Power iteration with two-sided bounds for the spin-3/2 XXZ model on the complete graph of five sites

The bonds ⟨ij⟩ are 1–2, 1–3, 1–4, 1–5, 2–3, 2–4, 2–5, 3–4, 3–5, 4–5. H = Σ J [Δ SᵢᶻSⱼᶻ − SᵢˣSⱼˣ − SᵢʸSⱼʸ], in the sector whose total Sᶻ is N below its maximum. Enclose the lowest eigenvalue E₀ for
  (a) N = 4; J = 4; Δ = −2
  (b) N = 4; J = 4; Δ = 1

Bounds are rounded outwards (lower ones down, upper ones up). Percentages come from the rounded numbers as printed.

(a) Label each site by its number m of steps down from Sᶻ = 3/2, and write each coefficient as ψ times the root of the product of the binomial coefficients C(3, m). No off-diagonal element is positive, so by Perron–Frobenius some ground state is nonnegative and has every symmetry. Up to the site permutations (1 2 3 4 5) and (1 2), the amplitudes (with their weights) are ψ₁ on 31000 (60), ψ₂ on 22000 (90), ψ₃ on 21100 (810), ψ₄ on 11110 (405). The weight w counts the configurations that share an amplitude, times that product. H is symmetric for the squared norm Σ wψ², and ⟨H⟩ = Σ wψ(Hψ)/Σ wψ². On the amplitudes, H acts as
  (Hψ)₁ = −30ψ₁ − 12ψ₂ − 54ψ₃
  (Hψ)₂ = −8ψ₁ − 20ψ₂ − 72ψ₃
  (Hψ)₃ = −4ψ₁ − 8ψ₂ − 68ψ₃ − 24ψ₄
  (Hψ)₄ = −48ψ₃ − 60ψ₄

For any positive ψ, E₀ lies between the least and the greatest ratio Hψ/ψ (Collatz–Wielandt), taken entry by entry. A well-chosen constant minus H amplifies the ground state. Apply −36 − H repeatedly, removing common factors. Each row gives valid bounds, rounded outwards, with the first entry that sets each, and the best are kept:
ψ | Hψ | least ratio | greatest ratio
(1, 1, 1, 1) | (−96, −100, −104, −108) | −108.0000 (ψ₄) | −96.0000 (ψ₁)
(15, 16, 17, 18) | (−1560, −1664, −1776, −1896) | −105.3334 (ψ₄) | −104.0000 (ψ₁)
(255, 272, 291, 312) | (−26628, −28432, −30472, −32688) | −104.7693 (ψ₄) | −104.4235 (ψ₁)
The last ψ has ⟨H⟩ = −12416434560/118575990 ≤ −104.7128.

Hence −104.7693 ≤ E₀ ≤ −104.7128, a gap of 0.082% of the trial energy's depth below the best unsymmetrized configuration (at −36). Numerically (uncertified) E₀ ≈ −104.7130, so the lower bound has over 99% of the slack.

(b) Now
  (Hψ)₁ = −12ψ₁ − 12ψ₂ − 54ψ₃
  (Hψ)₂ = −8ψ₁ + 10ψ₂ − 72ψ₃
  (Hψ)₃ = −4ψ₁ − 8ψ₂ − 26ψ₃ − 24ψ₄
  (Hψ)₄ = −48ψ₃ − 6ψ₄

Apply 2 − H repeatedly:
ψ | Hψ | least ratio | greatest ratio
(1, 1, 1, 1) | (−78, −70, −62, −54) | −78.0000 (ψ₁) | −54.0000 (ψ₄)
(10, 9, 8, 7) | (−660, −566, −488, −426) | −66.0000 (ψ₁) | −60.8571 (ψ₄)
(85, 73, 63, 55) | (−5298, −4486, −3882, −3354) | −62.3295 (ψ₁) | −60.9818 (ψ₄)
The last ψ has ⟨H⟩ = (−27019800 − 29473020 − 198098460 − 74710350)/(433500 + 479610 + 3214890 + 1225125) ≤ −61.5157.

Hence −62.3295 ≤ E₀ ≤ −61.5157, a gap of 1.2% of the trial energy's depth below the best unsymmetrized configuration (at 6). Numerically E₀ ≈ −61.5180, so the lower bound has over 99% of the slack.